Raising a lower bound one operator at a time: 6 electrons in 5 orbitals of V(OH)Cl₄

V(OH)Cl₄, trigonal bipyramidal at the metal. Bond lengths in Å: V–O 1.84; V–Cl4, V–Cl6, V–Cl7 2.23. We keep 6 electrons in 5 localized RHF/def2-SVP orbitals, and freeze the other 94. Filled in the mean field: 1 = σ(V–O), 2 = σ(V–Cl7), 3 = p(O). Empty: 4 = σ*(Cl6–V–Cl7), 5 = σ*(O–V–Cl4).

Let a_p and b_p remove an up and a down electron from orbital p, and E_pq = a_p†a_q + b_p†b_q. Then H = Σ h_pq E_pq + ½ Σ (pq|rs) (E_pq E_rs − δ_qr E_ps) is defined by these rounded integrals, with h_pq = h_qp and (pq|rs) = (qp|rs) = (rs|pq). Any others are set to zero. That can drop small repulsion integrals, apart from their mean field, which we add to h. With that and the rounding, this H is only a model of the active space. Energies are in millihartree.
h11 = −3245, h22 = −2174, h33 = −2874, h44 = −1885, h55 = −1953, h12 = 5, h13 = 22, h14 = 3, h15 = −291, h23 = 19, h24 = −107, h25 = −70, h34 = 70, h35 = 2, h45 = −28
(11|11) = 746, (11|22) = 258, (11|33) = 617, (11|44) = 314, (11|55) = 393, (22|22) = 526, (22|33) = 233, (22|44) = 357, (22|55) = 316, (33|33) = 678, (33|44) = 264, (33|55) = 326, (44|44) = 482, (44|55) = 422, (55|55) = 450
(12|12) = 2, (13|13) = 55, (14|14) = 3, (15|15) = 87, (24|24) = 61, (25|25) = 27, (34|34) = 8, (35|35) = 7, (45|45) = 21
(11|12) = −5, (11|15) = 126, (11|24) = 42, (11|25) = 31, (11|34) = −26, (22|13) = −11, (22|14) = −6, (22|15) = −35, (22|23) = −2, (22|24) = −29, (22|25) = −22, (22|34) = 11, (22|45) = 32, (33|15) = 122, (33|24) = 26, (33|25) = 19, (33|34) = −40, (44|12) = −15, (44|15) = −69, (44|23) = 6, (44|24) = 83, (44|25) = 44, (44|34) = 23, (55|12) = −17, (55|15) = −45, (55|23) = 6, (55|24) = 73, (55|25) = 52, (55|34) = 12
(12|15) = 7, (12|24) = −9, (12|25) = −7, (12|34) = −2, (13|14) = −3, (13|23) = 3, (13|24) = 3, (13|25) = 2, (13|35) = 16, (13|45) = −3, (14|35) = −2, (14|45) = −6, (15|23) = −2, (15|24) = −22, (15|25) = −15, (15|34) = −20, (23|24) = 4, (23|25) = 2, (24|25) = 36, (24|34) = 7, (24|45) = −5, (25|34) = 4

E₀ is the lowest energy of this finite-basis H for 6 electrons with total spin 0. ⟨H⟩ is linear in the moments γ_pq = ⟨E_pq⟩ and Γ(pq|rs) = ⟨E_pq E_rs⟩ − δ_qr γ_ps, the spin-free one- and two-electron reduced density matrices (RDMs). As H is real, we can take the state to be real, with γ_pq = γ_qp and Γ(pq|rs) = Γ(rs|pq) = Γ(qp|sr). Minimizing ⟨H⟩ over all values of the moments that meet a chosen set of necessary conditions is a semidefinite program, and gives a lower bound (the variational 2-RDM method, or bootstrap).

Our operators are the excitations E_pq, the triplet excitations M_pq = √6 b_p†a_q, the singlet pairs S_pq = b_q a_p + b_p a_q, the triplet pairs T_pq = √6 a_q a_p, the hole pairs S† and T†, and c_p = √2 a_p and c†. The square roots only clear fractions. Averaging a state over all directions of its spin leaves γ and Γ unchanged, so we always do so, for trial states too. Then γ and Γ determine the averages of our operators' products. Normal ordering gives
⟨E_pq†E_rs⟩ = δ_pr γ_qs + Γ(qp|rs)
⟨M_pq†M_rs⟩ = 3δ_pr γ_qs − Γ(qp|rs) − 2Γ(qs|rp)
⟨S_pq†S_rs⟩ = Γ(pr|qs) + Γ(ps|qr)
⟨T_pq†T_rs⟩ = Γ(pr|qs) − Γ(ps|qr)
For holes, add 2δ_pq w_rs + 2δ_rs w_pq − δ_ps w_rq − δ_rq w_ps to each Γ(pq|rs), where w = δ − γ.

The N-representability conditions that we impose are:
- Sum rules, two for the number of electrons and one for the total spin: Σ γ_pp = 6, Σ_r Γ(pq|rr) = 5γ_pq and Σ_r Γ(pr|rq) = −γ_pq.
- Box bounds: 0 ≤ γ_pp ≤ 2, 0 ≤ Γ(pp|qq) ≤ 4, and any other γ is within ±1 and Γ within ±2.
- ⟨A†A⟩ ≥ 0 for each single operator A above.
- The square O†O has ⟨O†O⟩ ≥ 0 for every real combination O of the operators in a chosen basis, so that their moment matrix ⟨A†B⟩ is positive semidefinite. It has a block for each type of operator, and the constant 1 counts as type E. Complete blocks give the P (S, T), Q (S†, T†) and G (E, M) conditions.

This H is small enough to diagonalize, so we do that first. To make a trial state, we take the main kets of the exact lowest state, and optimize and round their amplitudes. This trial state, which we don't normalize, gives an upper bound. In its kets, pq creates the singlet pair a_p†b_q† + a_q†b_p†, and pp creates a_p†b_p†.
ψ = 200|11 22 33⟩ − 16|11 33 44⟩ − 13|22 33 55⟩ + 9|11 22 34⟩ − 8|11 33 45⟩ + 7|11 24 33⟩ − 5|11 33 55⟩ + 5|15 22 34⟩ + 4|15 24 33⟩ + 3|11 23 44⟩ − 3|12 33 55⟩ − 3|15 22 33⟩ − 2|11 22 44⟩ − 2|11 25 34⟩ − |15 33 44⟩ + |22 34 55⟩ + |24 33 55⟩
Its energy is U ≈ −10336.709, and its correlation energy, counted from its first ket, is 18.7. The orbitals hold 1.99, 1.97, 1.99, 0.03 and 0.02 electrons. By the gap we mean U minus the lower bound, and by a gain or loss a rise or fall of the lower bound. We also solve with complete blocks beforehand, and use that bound and E₀ to judge our progress and decide when to stop.

We start with the operators that come nearest to annihilating ψ, those whose ⟨A†A⟩ in ψ is under 0.2 times its average over all states with this number and spin:
Block E: all but the constant, E11, E22, E33, E41, E42, E43, E51, E52 and E53
Block M: all but M41, M42, M43, M51, M52 and M53
Block S: all but S11, S12, S13, S22, S23 and S33
Block S†: all but S44†, S45† and S55†
Block T: all but T12, T13 and T23
Block T†: all but T45†
Block c: c4, c5
Block c†: c1†, c2†, c3†
The bound is then −11132.

At each step we look for single operators or small groups that would rule out the current minimizer, and shortlist them, mainly by cheap estimates that use ψ. We try each candidate by solving again, and keep the one that raises the bound most per operator. Those that we show or work through are picked afterwards: the winner, and a sample that favours large gains and violations. Choices are made before rounding, and ties or very near ties are broken arbitrarily. Gains, losses and computed bounds follow from the rounded gaps, so a very small gain or loss shows as zero. Moments, matrix entries, weights and other diagnostics are each rounded from unrounded values, so they can disagree in the last digits, or show as zero when small. Numbers are computed in floating point unless they are called proved. Proved bounds are rounded outwards, and the windows between them come from the printed numbers, as do percentages. By the minimizer we mean the optimal moments, taken near their analytic centre if they aren't unique.

In tables, O combines the new operators, and perhaps some already in the basis, so that its square has a negative average at the minimizer.

Steps 1 and 2, showing only what we keep:
step | gap | add | O | ⟨O†O⟩ | in ψ | gain
1 | 795 | E51 | E15 − E24 + E51 | −6.0 | 1.7 | 374
2 | 421 | S22 | S22 + S45 + S55 | −12 | 3.5 | 295

The dual solution is a certificate: it writes ⟨H⟩ as the bound plus nonnegative terms, such as weighted squares. A term's slack is its value in ψ, so the slacks add up to the gap and show where the bound, or ψ, falls short. In a tight certificate, an operator's square can therefore have a large weight only if the operator nearly annihilates ψ. A certificate's split into squares isn't unique, so squares that we quote in different places can come from different splits.

Step 3. The gap is 125.9. We try 29 candidates, and show 12.
(a) The minimizer has Γ(35|35) = −2 (0.00 in ψ; coefficient 7 in ⟨H⟩, counting every term with this moment), γ33 = 1.87, γ55 = 0.05, Γ(33|55) = 0.07 and Γ(35|53) = −0.04. For O = M35 − 0.6 M53,
⟨O†O⟩ = [3γ55 − 2Γ(33|55) − Γ(35|53)] + 0.36[3γ33 − 2Γ(33|55) − Γ(35|53)] + 3.6Γ(35|35) = 0.05 + 1.98 − 7.20 = −5.17, against 2.1 in ψ.
Adding M53 would constrain Γ(25|34), Γ(35|35) and Γ(14|35), whose box-bound terms have slack 16 + 14 + 8 = 38. It gains 30.9.
(b) The minimizer has Γ(14|14) = −2 (0.00 in ψ; coefficient 3 in ⟨H⟩), Γ(34|34) = −2 (−0.02 in ψ; coefficient 8 in ⟨H⟩), γ11 = 1.97, γ44 = 0.19, Γ(11|11) = 1.94, Γ(13|13) = 0.00, Γ(33|33) = 1.74 and Γ(44|44) = 0.09. For O = S11† + S33† + S44†,
⟨O†O⟩ = [4 − 4γ11 + 2Γ(11|11)] + [4 − 4γ33 + 2Γ(33|33)] + [4 − 4γ44 + 2Γ(44|44)] + 4Γ(13|13) + 4Γ(14|14) + 4Γ(34|34) = 0.00 + 0.00 + 3.42 + 0.00 − 8.00 − 8.00 = −12.58, against 3.9 in ψ.
Adding S44† would constrain Γ(24|34), Γ(34|34) and Γ(14|14), whose box-bound terms have slack 28 + 16 + 6 = 50. It gains 53.0.
(c) The minimizer has Γ(34|34) = −2 (−0.02 in ψ; coefficient 8 in ⟨H⟩) and Γ(24|34) = −2 (−0.03 in ψ; coefficient 14 in ⟨H⟩). For A = M43, B = M24 and C = M34,
⟨A†A⟩ = 3γ33 − 2Γ(33|44) − Γ(34|43) = 5.18
⟨A†B⟩ = −3Γ(24|34) = 6, ⟨B†B⟩ = 3γ44 − 2Γ(22|44) − Γ(24|42) = 0.18
⟨A†C⟩ = −3Γ(34|34) = 6, ⟨B†C⟩ = −2Γ(23|44) − Γ(24|43) = 0.11, ⟨C†C⟩ = 3γ44 − 2Γ(33|44) − Γ(34|43) = 0.14
So O = A − 0.9B − 0.9C has ⟨O†O⟩ = −16, against 5.7 in ψ.
Adding M43 would constrain Γ(24|34), Γ(34|34), Γ(25|34), Γ(14|35) and Γ(11|34), whose box-bound terms have slack 28 + 16 + 16 + 8 + 2 = 70. It gains 50.2.
Gains from other candidates: E22 → 4.1; E43 → 66.0; E53 → 22.8; M42 → 38.3; M51 → 12.3; S13 → 10.8; S23 → 28.5; S33 → 30.0; c4† → 1.0.
We keep E43, which moves an electron from p(O) to σ*(Cl6–V–Cl7).

Step 4. The gap is 59.9. We try 28 candidates, and show 10.
Terms with most slack, taking at most one from each block: the square of E15 − 0.58 E24 − 0.39 E25 + 0.29 E51 + … with weight 139 has 15; 7.0(2 + Γ(35|35)) has 14; the square of S45 + 0.85 S44 + 0.38 S55 + 0.3 S22 + … with weight 61 has 8.
(a) The minimizer has Γ(14|14) = −2 (0.00 in ψ; coefficient 3 in ⟨H⟩), γ11 = 1.96, γ44 = 0.13, Γ(11|44) = 0.25 and Γ(14|41) = −0.13. For O = M14 − 0.6 M41,
⟨O†O⟩ = [3γ44 − 2Γ(11|44) − Γ(14|41)] + 0.36[3γ11 − 2Γ(11|44) − Γ(14|41)] + 3.6Γ(14|14) = 0.02 + 1.98 − 7.20 = −5.20, against 2.1 in ψ.
Adding M41 would constrain Γ(14|35) and Γ(14|14), whose box-bound terms have slack 8 + 6 = 14. It gains 14.2.
(b) The minimizer has Γ(14|35) = 2 (−0.05 in ψ; coefficient −4 in ⟨H⟩), γ33 = 1.91 and Γ(35|53) = −0.05. For O = E14 − 0.6 E53,
⟨O†O⟩ = [γ44 + Γ(14|41)] + 0.36[γ33 + Γ(35|53)] − 1.2Γ(14|35) = 0.00 + 0.67 − 2.40 = −1.73, against 0.77 in ψ.
Adding E53 would constrain Γ(35|35) and Γ(14|35), whose box-bound terms have slack 14 + 8 = 22. It gains 22.1.
(c) The minimizer has Γ(35|35) = −2 (0.00 in ψ; coefficient 7 in ⟨H⟩), γ55 = 0.06 and Γ(33|55) = 0.08. For O = M35 − 0.6 M53,
⟨O†O⟩ = [3γ55 − 2Γ(33|55) − Γ(35|53)] + 0.36[3γ33 − 2Γ(33|55) − Γ(35|53)] + 3.6Γ(35|35) = 0.07 + 2.02 − 7.20 = −5.11, against 2.1 in ψ.
Adding M53 would constrain Γ(35|35) and Γ(14|35), whose box-bound terms have slack 14 + 8 = 22. It gains 22.2.
Gains from other candidates: E22 → 3.5; E41 → 14.5; M42 → 5.0; M51 → 12.7; S33 → 15.2; S45† → 10.4; S55† → 20.3.
We keep M53, which moves an electron from p(O) to σ*(O–V–Cl4) and flips its spin.

If a square averages to −v at the minimizer, forcing it up to zero should raise the bound by about kv²/2, where k is its stiffness. A new operator often gains more than that, since it allows other squares too. One extra solve gives the stiffness of every square: 1/k = gᵀ(∇²Φ)⁻¹g, where g is the gradient of that average with respect to the independent moments, and Φ = −μ Σ log det is the interior-point solver's barrier, summed over the blocks and scalar inequalities, at the central path's point with μ = gap/200. These estimates can be a poor guide, so we leave them out at steps where box bounds account for much of the gap.

Step 5. The gap is 37.7. We try 24 candidates, and show 8.
Slack in each block or other part of the certificate, leaving out any that rounds to zero: box bounds 6.0, E 16.4, M 2.9, S 8.4, S† 3.5, T† 0.5.
Terms with most slack: the square of E15 − 0.58 E24 − 0.4 E25 − 0.32 E44 + … with weight 136 has 15; the square of S45 + 0.85 S44 + 0.38 S55 + 0.29 S22 + … with weight 62 has 8.
The off-diagonal moments that lower the minimizer's energy most, relative to ψ, are Γ(15|33) = −0.16 (−0.04 in ψ; coefficient 244 in ⟨H⟩), γ24 = 0.14 (0.06 in ψ; coefficient −214 in ⟨H⟩) and Γ(15|15) = −0.32 (−0.13 in ψ; coefficient 87 in ⟨H⟩).
The minimizer has Γ(14|14) = −2 (0.00 in ψ; coefficient 3 in ⟨H⟩), Γ(11|11) = 1.93 and Γ(44|44) = 0.08. For O = S44 + 0.6 S11,
⟨O†O⟩ = 2Γ(44|44) + 0.72Γ(11|11) + 2.4Γ(14|14) = 0.16 + 1.39 − 4.80 = −3.25, against 1.5 in ψ.
Adding S11 would give the enlarged matrix the lowest eigenvalue −2.5, whose eigenvector's square has stiffness 15, which suggests a gain of 47, except that a gain can't exceed the gap. It gains 9.3.
Other candidates:
add | lowest eigenvector of the enlarged matrix | eigenvalue −v | eigenvector's square in ψ | k | kv²/2 | gain
E42 | 0.6 E35 + 0.5 E24 − 0.4 E15 + 0.3 E42 + … | −0.23 | 0.16 | 37 | 1.0 | 11.4
E53 | 0.8 E24 − 0.4 E14 + 0.3 E53 − 0.3 E54 + … | −0.15 | 0.18 | 35 | 0.4 | 1.1
M41 | 0.8 M14 − 0.5 M41 − 0.09 M31 − 0.08 M25 + … | −3.9 | 1.7 | 4.2 | 32 | 6.3
S33 | 0.9 S44 − 0.3 S34 + 0.2 S33 + 0.2 S22 + … | −0.14 | 0.20 | 130 | 1.3 | 1.7
S44† | 0.8 S11† + 0.5 S44† + 0.2 S22† + 0.1 S33† + … | −2.7 | 1.1 | 14 | 51 | 11.1
S45† | 0.5 S23† + 0.5 S22† − 0.4 S13† + 0.4 S45† + … | −0.22 | 0.18 | 1.0 | <0.1 | 2.1
S55† | 0.9 S11† − 0.4 S12† + 0.2 S22† + 0.2 S55† + … | −0.13 | 0.066 | 350 | 3.0 | 6.6
We keep E42, which moves an electron from σ(V–Cl7) to σ*(Cl6–V–Cl7). The new certificate has E42 in the square of E24 + 0.9 E25 − 0.71 E15 + 0.21 E42 + …, with weight 76, and its cross terms with E42 supply 33 of the coefficient 61 of Γ(24|24) in ⟨H⟩.

Step 6. The gap is 26.34. We try 21 candidates, and show 6.
Slack by part: box bounds 6.0, E 11.4, M 1.6, S 3.4, S† 3.5, T† 0.4.
Terms with most slack: the square of E15 − 0.41 E25 − 0.33 E24 − 0.24 E44 + … with weight 186 has 9; 3.0(2 + Γ(14|14)) has 6.
The minimizer has Γ(34|34) = −0.31 (−0.02 in ψ; coefficient 8 in ⟨H⟩) and Γ(14|35) = 0.24 (−0.05 in ψ; coefficient −4 in ⟨H⟩). For A = M34, B = M15 and C = M43,
⟨A†A⟩ = 3γ44 − 2Γ(33|44) − Γ(34|43) = 0.04
⟨A†B⟩ = −2Γ(13|45) − Γ(15|43) = 0.00, ⟨B†B⟩ = 3γ55 − 2Γ(11|55) − Γ(15|51) = 0.02
⟨A†C⟩ = −3Γ(34|34) = 0.94, ⟨B†C⟩ = −2Γ(14|35) − Γ(15|34) = −0.58, ⟨C†C⟩ = 3γ33 − 2Γ(33|44) − Γ(34|43) = 5.66
So O = A − 0.7B − 0.2C has ⟨O†O⟩ = −0.26, against 0.23 in ψ.
Adding M43 would give eigenvalue −0.23 and stiffness 41, so we expect 1.1. It gains 1.70.
Other candidates:
add | eigenvector | −v | in ψ | k | kv²/2 | gain
M41 | 0.8 M14 − 0.5 M41 − 0.07 M21 − 0.06 M35 + … | −3.8 | 1.7 | 8.6 | 62 | 6.56
M51 | 0.8 M15 − 0.4 M34 − 0.3 M25 − 0.2 M51 + … | −0.23 | 0.15 | 42 | 1.1 | 5.80
S11 | 0.8 S44 + 0.5 S11 + 0.1 S55 + 0.07 S22 + … | −2.5 | 1.1 | 21 | 66 | 10.74
S44† | 0.8 S11† + 0.5 S44† + 0.1 S33† + 0.1 S22† + … | −2.6 | 1.1 | 19 | 64 | 8.88
S55† | 0.8 S11† − 0.4 S12† + 0.3 S22† + 0.2 S55† + … | −0.15 | 0.082 | 330 | 3.7 | 7.96
We keep S11, which takes a singlet pair from σ(V–O). To see why S55 and S11 go together, note that S55|22 33 55⟩ = S11|11 22 33⟩. These kets have amplitudes −13 and 200 in ψ, so they cancel in S55 + 0.065 S11. Its square averages to 0.0053 in ψ, against 0.021 for S55 alone. The new certificate has S11 in the square of S55 + 0.11 S11 + 0.08 S44 + 0.07 S22 + …, with weight 84, and its cross terms with S11 supply all of the coefficient 3 of Γ(14|14) in ⟨H⟩.

Step 7. The gap is 15.60. We try 21 candidates, and show 9.
Slack by part: E 6.9, M 1.5, S 3.2, S† 3.5, T† 0.5.
Terms with most slack: the square of E15 − 0.77 E25 − 0.75 E24 − 0.3 E44 + … with weight 87 has 5.2; the square of S45 + 0.97 S55 + 0.58 S44 + 0.22 S22 + … with weight 42 has 2.5; the square of S11† + 0.78 S22† + 0.68 S15† − 0.46 S24† + … with weight 60 has 2.1.
(a) The minimizer has Γ(24|42) = −0.04 (0.00 in ψ; coefficient 61 in ⟨H⟩) and Γ(24|24) = −0.24 (−0.16 in ψ; coefficient 61 in ⟨H⟩). For A = E24, B = E42, C = E52 and D = E51,
⟨A†A⟩ = γ44 + Γ(24|42) = 0.0398
⟨A†B⟩ = Γ(24|24) = −0.235, ⟨B†B⟩ = γ22 + Γ(24|42) = 1.91
⟨A†C⟩ = Γ(24|25) = −0.149, ⟨B†C⟩ = Γ(24|52) = 0.00, ⟨C†C⟩ = γ22 + Γ(25|52) = 1.92
⟨A†D⟩ = Γ(15|24) = 0.107, ⟨B†D⟩ = Γ(15|42) = −0.03, ⟨C†D⟩ = γ12 + Γ(15|52) = −0.01, ⟨D†D⟩ = γ11 + Γ(15|51) = 1.96
So O = A + 0.1B + 0.08C − 0.05D has ⟨O†O⟩ = −0.0051, against 0.010 in ψ.
Adding E52 would give eigenvalue −0.034 and stiffness 64, so we expect 0.04. It gains 3.54.
(b) The minimizer has Γ(34|34) = −0.33 (−0.02 in ψ; coefficient 8 in ⟨H⟩), Γ(22|22) = 1.91, Γ(23|23) = 0.00, Γ(24|24) = −0.24, Γ(33|33) = 1.88 and Γ(44|44) = 0.031. For O = S44 + 0.2 S33 + 0.1 S22,
⟨O†O⟩ = 2Γ(44|44) + 0.08Γ(33|33) + 0.02Γ(22|22) + 0.8Γ(34|34) + 0.4Γ(24|24) + 0.08Γ(23|23) = 0.062 + 0.150 + 0.038 − 0.264 − 0.096 + 0.000 = −0.110, against 0.15 in ψ.
Adding S33 would give eigenvalue −0.12 and stiffness 160, so we expect 1.2. It gains 1.60.
Gains from other candidates: the constant → 2.35; E22 → 2.26; E41 → 0.18; M43 → 1.50; S23 → 0.48; S44† → 2.61; S55† → 3.46.
We keep E52, which moves an electron from σ(V–Cl7) to σ*(O–V–Cl4).

Step 8. The gap is 12.06. We try 20 candidates, and show 8.
add | eigenvector | −v | in ψ | k | kv²/2 | gain
E11 | 0.7 E24 + 0.5 E34 − 0.3 E15 − 0.2 E11 + … | −0.091 | 0.071 | 210 | 0.87 | 2.27
E33 | 0.7 E24 + 0.4 E34 − 0.4 E15 − 0.2 E33 + … | −0.10 | 0.074 | 200 | 1.0 | 2.39
M42, M43, M51 | 0.7 M34 − 0.5 M15 − 0.3 M23 + 0.2 M24 + … | −0.30 | 0.24 | 25 | 1.1 | 3.59
M43 | 0.7 M34 − 0.4 M15 − 0.4 M23 − 0.2 M43 + … | −0.19 | 0.20 | 55 | 1.0 | 1.42
M52 | 0.8 M14 − 0.4 M35 − 0.3 M24 + 0.08 M52 + … | −0.018 | 0.042 | 580 | 0.09 | 0.23
S33 | 0.9 S44 + 0.3 S55 + 0.2 S33 − 0.1 S34 + … | −0.088 | 0.093 | 250 | 1.0 | 1.41
S44† | 0.7 S33† + 0.5 S22† + 0.4 S24† + 0.2 S44† + … | −0.16 | 0.10 | 140 | 1.8 | 2.39
S55† | 0.9 S11† + 0.4 S33† + 0.2 S22† + 0.1 S55† + … | −0.049 | 0.020 | 1000 | 1.2 | 2.32
We keep E33, which counts the electrons in p(O).

Step 9. The gap is 9.67. We try 19 candidates, and show 11.
Terms with most slack: the square of S11† + 0.79 S22† + 0.5 S15† − 0.38 S24† + … with weight 63 has 2.3; the square of E15 − 0.52 E24 − 0.37 E25 − 0.24 E44 + … with weight 155 has 1.8.
(a) The minimizer has Γ(14|35) = 0.27 (−0.05 in ψ; coefficient −4 in ⟨H⟩) and Γ(34|34) = −0.22 (−0.02 in ψ; coefficient 8 in ⟨H⟩). For A = M34, B = M15, C = M43 and D = M51,
⟨A†A⟩ = 3γ44 − 2Γ(33|44) − Γ(34|43) = 0.02
⟨A†B⟩ = −2Γ(13|45) − Γ(15|43) = −0.01, ⟨B†B⟩ = 3γ55 − 2Γ(11|55) − Γ(15|51) = 0.03
⟨A†C⟩ = −3Γ(34|34) = 0.67, ⟨B†C⟩ = −2Γ(14|35) − Γ(15|34) = −0.62, ⟨C†C⟩ = 3γ33 − 2Γ(33|44) − Γ(34|43) = 5.77
⟨A†D⟩ = −2Γ(14|35) − Γ(15|34) = −0.62, ⟨B†D⟩ = −3Γ(15|15) = 0.64, ⟨C†D⟩ = −2Γ(13|45) − Γ(15|43) = −0.01, ⟨D†D⟩ = 3γ11 − 2Γ(11|55) − Γ(15|51) = 5.85
So O = A − 0.9B − 0.2C + 0.2D has ⟨O†O⟩ = −0.44, against 0.34 in ψ.
Adding M43 and M51 would give eigenvalue −0.24 and stiffness 22, so we expect 0.63. They gain 2.20, and separately they gain 0.73 and 1.84.
(b) The minimizer has Γ(14|35) = 0.27 (−0.05 in ψ; coefficient −4 in ⟨H⟩) and Γ(11|33) = 3.90 (3.96 in ψ). For A = S13† and B = S45†,
⟨A†A⟩ = 2 − γ11 − γ33 + Γ(11|33) + Γ(13|31) = 0.004
⟨A†B⟩ = Γ(14|35) + Γ(15|34) = 0.36, ⟨B†B⟩ = 2 − γ44 − γ55 + Γ(44|55) + Γ(45|54) = 1.93
So O = A − 0.2B has ⟨O†O⟩ = −0.063, against 0.060 in ψ.
Adding S45† would give eigenvalue −0.086 and stiffness 190, so we expect 0.70. It gains 1.61.
(c) The minimizer has Γ(14|35) = 0.27 (−0.05 in ψ; coefficient −4 in ⟨H⟩), Γ(11|33) = 3.90, Γ(13|31) = −1.95, Γ(15|34) = 0.09, Γ(44|55) = 0.022 and Γ(45|54) = −0.005. For O = S45 − 0.2 S13,
⟨O†O⟩ = [Γ(44|55) + Γ(45|54)] + 0.04[Γ(11|33) + Γ(13|31)] − 0.4[Γ(14|35) + Γ(15|34)] = 0.017 + 0.078 − 0.144 = −0.049, against 0.068 in ψ.
Adding S13 would give eigenvalue −0.061 and stiffness 210, so we expect 0.39. It gains 0.78.
Gains from other candidates: E22 → 0.76; M42 → 0.41; M43 → 0.73; M51 → 1.84; S33 → 0.95; S44† → 2.60; S55† → 4.20; T45† → 0.36.
We keep S55†, which puts a singlet pair into σ*(O–V–Cl4). Note that S11†|22 33 55⟩ = S55†|11 22 33⟩. These kets have amplitudes −13 and 200 in ψ, so they cancel in S11† + 0.065 S55†. Its square averages to 0.0010 in ψ, against 0.017 for S11† alone. The new certificate has S55† in the square of S11† + 0.44 S15† + 0.14 S33† + 0.07 S55† + …, with weight 153, and its cross terms with S55† supply 40 of the coefficient 87 of Γ(15|15) in ⟨H⟩.

Step 10. The gap is 5.47. We try 20 candidates, and show 9.
Slack by part: E 1.8, M 0.7, S 0.8, S† 1.9, T† 0.3.
Terms with most slack: the square of S22† − 0.49 S24† − 0.33 S25† − 0.2 S23† + … with weight 65 has 1.6; the square of E24 − 0.93 E15 + 0.68 E25 + 0.33 E34 + … with weight 74 has 1.0; the square of S45 + 0.92 S44 + 0.24 S55 + 0.22 S25 + … with weight 46 has 0.7.
add | eigenvector | −v | in ψ | k | kv²/2 | gain
E53 | 0.9 E14 − 0.2 E24 + 0.2 E54 − 0.1 E53 + … | −0.018 | 0.027 | 820 | 0.13 | 0.34
M41 | 0.8 M35 + 0.4 M25 − 0.2 M34 + 0.07 M41 + … | −0.021 | 0.012 | 1100 | 0.24 | 0.38
M42 | 0.7 M24 + 0.6 M25 + 0.2 M14 − 0.1 M42 + … | −0.033 | 0.017 | 1100 | 0.60 | 1.00
S12 | 0.8 S55 + 0.6 S45 − 0.1 S15 − 0.08 S12 + … | −0.012 | 0.0047 | 1900 | 0.14 | 0.33
S13 | S45 − 0.1 S13 + 0.1 S44 + 0.08 S25 + … | −0.038 | 0.030 | 580 | 0.42 | 0.76
S23 | 0.8 S44 + 0.5 S45 + 0.1 S24 + 0.05 S23 + … | −0.0044 | 0.0076 | 5000 | 0.05 | 0.16
S44† | 0.7 S33† + 0.7 S22† + 0.1 S44† + 0.07 S23† + … | −0.070 | 0.028 | 300 | 0.74 | 1.80
S45† | 0.7 S13† − 0.6 S22† + 0.2 S12† − 0.2 S45† + … | −0.071 | 0.036 | 410 | 1.0 | 1.96
T45† | 0.7 T24† − 0.6 T13† + 0.3 T25† + 0.03 T45† + … | −0.0062 | 0.0040 | 5800 | 0.11 | 0.27
We keep S45†, which puts a singlet pair into σ*(Cl6–V–Cl7) and σ*(O–V–Cl4). Note that S22†|11 33 45⟩ = 2 S45†|11 22 33⟩. These kets have amplitudes −8 and 200 in ψ, so they cancel in S22† + 0.08 S45†. Its square averages to 0.028 in ψ, against 0.040 for S22† alone.

Step 11. The gap is 3.51. We try 18 candidates, and show 10.
Terms with most slack: the square of S22† − 0.5 S24† − 0.3 S25† − 0.13 S23† + … with weight 68 has 1.0; the square of E15 − 0.87 E24 − 0.53 E25 − 0.52 E34 + … with weight 68 has 0.8.
add | eigenvector | −v | in ψ | k | kv²/2 | gain
1 | 0.6 E15 − 0.3 E24 + 0.3 E33 − 0.6 + … | −0.0018 | 0.0012 | 60000 | 0.10 | 0.21
E53 | 0.8 E14 + 0.5 E24 − 0.1 E15 + 0.04 E53 + … | −0.0026 | 0.0020 | 11000 | 0.04 | 0.08
M42 | 0.8 M24 + 0.3 M14 + 0.3 M25 − 0.1 M42 + … | −0.026 | 0.010 | 1200 | 0.41 | 0.60
M42, M43, M52 | 0.8 M24 + 0.5 M34 + 0.4 M25 − 0.1 M42 + … | −0.045 | 0.017 | 320 | 0.32 | 1.63
M43 | 0.9 M34 + 0.3 M32 − 0.2 M35 − 0.07 M43 + … | −0.018 | 0.020 | 320 | 0.05 | 0.12
M51 | 0.6 M15 − 0.5 M25 − 0.4 M14 − 0.05 M51 + … | −0.0056 | 0.0029 | 2700 | 0.04 | 0.08
S12 | 0.8 S55 + 0.6 S45 + 0.1 S24 − 0.06 S12 + … | −0.0077 | 0.0030 | 6000 | 0.18 | 0.26
S23 | 0.9 S44 + 0.4 S45 + 0.1 S55 + 0.05 S23 + … | −0.0045 | 0.0057 | 5500 | 0.06 | 0.15
S44† | 0.8 S22† + 0.6 S33† + 0.1 S44† + 0.1 S23† + … | −0.061 | 0.014 | 440 | 0.82 | 2.46
T45† | 0.7 T13† + 0.5 T24† + 0.3 T12† + 0.04 T45† + … | −0.0064 | 0.00072 | 6800 | 0.14 | 0.33
We keep S44†, which puts a singlet pair into σ*(Cl6–V–Cl7). Note that S22†|11 33 44⟩ = S44†|11 22 33⟩. These kets have amplitudes −16 and 200 in ψ, so they cancel in S22† + 0.08 S44†. Its square averages to 0.015 in ψ, against 0.040 for S22† alone. The new certificate has S44† in the square of S22† − 0.33 S24† − 0.2 S25† + 0.07 S44† + …, with weight 121, and its cross terms with S44† supply 35 of the coefficient 61 of Γ(24|24) in ⟨H⟩.

Step 12. The gap is 1.050. We try 18 candidates, and show 8.
(a) The minimizer has Γ(14|35) = −0.078 (−0.049 in ψ; coefficient −4 in ⟨H⟩). For A = T13†, B = T24† and C = T45†,
⟨A†A⟩ = 6 − 3γ11 − 3γ33 + Γ(11|33) − Γ(13|31) = 0.0030
⟨A†B⟩ = Γ(12|34) − Γ(14|32) = −0.004, ⟨B†B⟩ = 6 − 3γ22 − 3γ44 + Γ(22|44) − Γ(24|42) = 0.01
⟨A†C⟩ = Γ(14|35) − Γ(15|34) = −0.194, ⟨B†C⟩ = 3γ25 + Γ(24|45) − Γ(25|44) = −0.02, ⟨C†C⟩ = 6 − 3γ44 − 3γ55 + Γ(44|55) − Γ(45|54) = 5.86
So O = A + 0.2B + 0.03C has ⟨O†O⟩ = −0.0048, against 0.00062 in ψ.
Adding T45† would give eigenvalue −0.0080 and stiffness 7700, so we expect 0.25. It gains 0.292.
(b) The minimizer has Γ(15|25) = 0.041 (0.029 in ψ; coefficient −30 in ⟨H⟩) and Γ(55|55) = 0.01022 (0.01052 in ψ). For A = S55, B = S11, C = S12 and D = S22,
⟨A†A⟩ = 2Γ(55|55) = 0.0204
⟨A†B⟩ = 2Γ(15|15) = −0.253, ⟨B†B⟩ = 2Γ(11|11) = 3.96
⟨A†C⟩ = 2Γ(15|25) = 0.082, ⟨B†C⟩ = 2Γ(11|12) = 0.01, ⟨C†C⟩ = Γ(11|22) + Γ(12|21) = 1.96
⟨A†D⟩ = 2Γ(25|25) = −0.106, ⟨B†D⟩ = 2Γ(12|12) = 0.01, ⟨C†D⟩ = 2Γ(12|22) = 0.00, ⟨D†D⟩ = 2Γ(22|22) = 3.93
So O = A + 0.06B − 0.04C + 0.03D has ⟨O†O⟩ = −0.0020, against 0.0014 in ψ.
Adding S12 would give eigenvalue −0.0030 and stiffness 22000, so we expect 0.10. It gains 0.087.
Gains from other candidates: E11 → 0.011; E22 → 0.107; E41 → 0.132; M42, M43 and M51 → 0.171; M51 → 0.118; T12 and T13 → 0.022.
We keep T45†, which puts a triplet pair into σ*(Cl6–V–Cl7) and σ*(O–V–Cl4). Note that T13†|15 22 34⟩ = −T45†|11 22 33⟩. These kets have amplitudes 5 and 200 in ψ, so they cancel in T13† + 0.025 T45†. Its square averages to 0.00018 in ψ, against 0.0038 for T13† alone. The new certificate has T45† in the square of T13† + 0.49 T15† + 0.41 T24† + 0.04 T45† + …, with weight 50.

With 12 operators added, the bound is −10337.467 and the gap is 0.758. We stop here, because little is left to gain in this way.

To judge what completing one block would gain, we can add up kv²/2 over the negative eigenvectors that it would have at the last minimizer:
block | lowest eigenvalue | Σ kv²/2 | gain
E | −0.0016 | 0.081 | 0.200
M | −0.0075 | 0.033 | 0.167
S | −0.0034 | 0.075 | 0.103
T | 0.0006 | 0 | 0.000
Completing every block, which gives all of P, Q and G, would leave a gap of 0.447. Adding the T1 and T2 conditions as well, ⟨O†O + OO†⟩ ≥ 0 for every cubic O, would leave 0.351.

To see which of the first 11 choices still matter, we take each out of the final basis in turn:
operators | gain when added | loss if removed now
E51 | 374 | 5.25
S22 | 295 | 0.079
E43 | 66.0 | 1.918
M53 | 22.2 | 0.016
E42 | 11.4 | 5.78
S11 | 10.74 | 0.130
E52 | 3.54 | 1.410
E33 | 2.39 | 4.35
S55† | 4.20 | 4.11
S45† | 1.96 | 2.71
S44† | 2.46 | 2.42

Call an orbital full if it holds over 1.5 electrons in ψ, empty if under 0.5, and otherwise half-full. This is what the bound loses when a whole class of operators is taken out of the basis, leaving aside the constant and any linear operators:
block | takes electrons from | puts them into | operators | loss
E | full | full | 7 | 4.48
E | empty | full | 6 | 20.68
E | full | empty | 4 | 17.34
E | empty | empty | 4 | 0.976
M | full | full | 9 | 0.284
M | empty | full | 6 | 0.078
M | empty | empty | 4 | 0.170
M | full | empty | 1 | 0.016
S | full, full | – | 2 | 0.225
S | empty, full | – | 6 | 0.051
S | empty, empty | – | 3 | 0.235
S† | – | full, full | 6 | 31.8
S† | – | empty, full | 6 | 5.85
S† | – | empty, empty | 3 | 8.55
T | empty, full | – | 6 | 0.000
T | empty, empty | – | 1 | 0.000
T† | – | full, full | 3 | 3.72
T† | – | empty, full | 6 | 3.51
T† | – | empty, empty | 1 | 0.292

A cheaper search takes the candidate with the highest score per operator at each step, without trying the others. Let −v be the lowest eigenvalue that the candidate's block would have at the minimizer, and s the average in ψ of that eigenvector's square. To offset the factors √6, we divide the violations in blocks M, T and T† by 3 before comparing them. From the same start, each score picks up to 12 operators, and stops sooner if it finds no candidate that fits. These are its picks, and the gap after each:
By the violation v: S44† → 627; S55† → 332; S45† → 175.5; E42 → 78.6; E51 → 14.81; E43 → 6.07; E11 → 2.807; E52 → 1.372; S11 → 1.127; S22 → 1.064; E41 → 0.953; S12 → 0.873.
By the relative violation v/(v + s): S45† → 635; E51 → 271.7; S44† → 109.0; E52 → 38.7; S55† → 17.25; E43 → 10.25; E42 → 5.60; the constant → 1.381; T45† → 1.021; M51 → 0.887; E41 → 0.839; E22 → 0.740.
By their product v²/(v + s): S44† → 627; S55† → 332; S45† → 175.5; E42 → 78.6; E51 → 14.81; E43 → 6.07; E11 → 2.807; E52 → 1.372; S11 → 1.127; S22 → 1.064; E41 → 0.953; S12 → 0.873.
The search above left 0.758 after 12 operators.

The sum-of-squares certificate for the conditions that we chose, rounded to rational numbers and verified in exact arithmetic, proves E₀ ≥ −10337.467. These are some of its main squares:
weight | operator | slack
242 | E15 − 0.13 E44 − 0.12 E25 − 0.11 E34 + … | 0.18
188 | S11† + 0.4 S15† + 0.08 S33† + 0.06 S55† + … | 0.02
125 | S22† − 0.39 S24† − 0.19 S25† + 0.1 S34† + … | 0.02
109 | E24 + 0.58 E25 − 0.18 E32 + 0.15 E55 + … | 0.10
50 | T24† + 0.48 T25† + 0.08 T14† + 0.07 T12† + … | 0.02
49 | M22 + 0.65 M44 + 0.59 M33 + 0.22 M55 + … | 0.06
Since E15 puts an electron into the nearly full σ(V–O), it nearly annihilates ψ, and its square averages to only 0.018 there.

With the trial state, we have proved −10337.467 ≤ E₀ ≤ −10336.709, a window of 0.758, or 4.1% of ψ's correlation energy. Our earlier diagonalization gave E₀ ≈ −10337.058, so the lower bound is off by 0.409 and the upper by 0.349.